Closed-form bounds for the nonatetraenyl radical in the Hubbard model

The molecule is C₉H₁₁, with the SMILES [CH2]C=CC=CC=CC=C. Its nine carbons, numbered in that order, have one π orbital each, and the eight bonds are 1–2–…–9. The Hamiltonian is H = −t Σ hᵢⱼ + U Σ nᵢ↑nᵢ↓, where hᵢⱼ = Σσ (c†ᵢσ cⱼσ + h.c.) hops along a bond. Here t = 1 and U = 3, so energies are in units of t.

We bracket E₀, the lowest energy of this finite lattice model with nine π electrons, from the bond graph and its spectrum. Working figures are rounded, while bounds come from interval arithmetic.

Bounds are rounded outwards (lower ones down, upper ones up), and working figures to the nearest. Gaps and percentages come from the printed bounds.

The graph is bipartite, with the five atoms 1, 3, 5, 7 and 9 on one sublattice and four on the other, so by Lieb's theorem the ground state has spin 1/2. Its adjacency matrix A has one zero eigenvalue, and the others are ±x, where y = x² solves y⁴ − 8y³ + 21y² − 20y + 5 = 0. So x = 1.9021, 1.6180, 1.1756 and 0.6180. Dropping the repulsion gives E₀ ≥ −2Σx ≥ −10.628.

At half filling the repulsion equals 1.5Σ(nᵢ − 1)². Give each atom all of its repulsion and half of each hop. Its d neighbours act as one orbital with hopping √d/2, so that star's lowest energy is 0.75 − √(0.5625 + d). With two of degree 1 and seven of degree 2, E₀ ≥ −2×0.5000 − 7×0.8508 = −6.9556.

Langer and Mattis's bound splits H − 6.75 by spin, into two copies of Tσ + 0.75Σsᵢ(nᵢσ − ½), where Tσ is one spin's hopping and sᵢ = 2nᵢ,−σ − 1 = ±1 is conserved. With s the diagonal matrix of those signs, each is at least −½tr√(A² + 0.5625 − 0.75(As + sA)). Changing sign on one sublattice reverses only the last term, so by concavity it can be dropped:
E₀ ≥ 6.75 − tr√(A² + 0.5625) ≈ 6.75 − 2(2.0446 + 1.7834 + 1.3945 + 0.9718) − 0.75 = −6.3886, and the certified bound is E₀ ≥ −6.389.

For upper bounds, let the two spins fill the negative levels of −A with opposite staggered potentials ±Δ. At Δ = 1, with ω = √(x² + Δ²), each eigenvalue ±x contributes −x²/ω to the hopping energy and Δ/ω to the total staggered moment.

x | eigenvalues | ω | x²/ω | Δ/ω
1.9021 | 2 | 2.149 | 1.684 | 0.465
1.6180 | 2 | 1.902 | 1.376 | 0.526
1.1756 | 2 | 1.543 | 0.896 | 0.648
0.6180 | 2 | 1.176 | 0.325 | 0.850
0.0000 | 1 | 1.000 | 0.000 | 1.000

The hopping energy is −8.562, and the moment per atom is m = 0.6642. Each atom's double occupancy is (1 − mᵢ²)/4, and uneven moments only lower the total, so this spin-density wave's repulsion is at most 6.75(1 − m²) ≈ 3.772, and E₀ ≤ −4.790. A self-consistent unrestricted determinant reaches −4.816, with |n↑ − n↓| = 0.78 (1, 9), 0.63 (3, 7), 0.62 (4, 5, 6) and 0.60 (2, 8) on the atoms in brackets.

A product of singlets puts the two-electron ground state on 2–3, 4–5, 6–7 and 8–9 (1.5 − √6.25 = −1.0000 each), and leaves one electron on atom 1. The other four bonds average to zero, so E₀ ≤ −4.000.

With the unrestricted determinant, −6.389 ≤ E₀ ≤ −4.816, a gap of 33% of that state's binding energy from separate atoms. Redoing the closed-form constructions at other U gives (with a dash where no state binds by more than 1):

U | E₀ ≥ | ≤ spin-density wave | ≤ product of singlets | gap to the best of these
0.5 | −9.684 | −9.519 | −7.062 | 1.7%
1 | −8.849 | −8.423 | −6.246 | 5.1%
2 | −7.466 | −6.356 | −4.944 | 17%
4 | −5.541 | −3.763 | −3.313 | 47%
8 | −3.492 | −1.969 | −1.888 | 77%
16 | −1.922 | −0.996 | −0.984 | –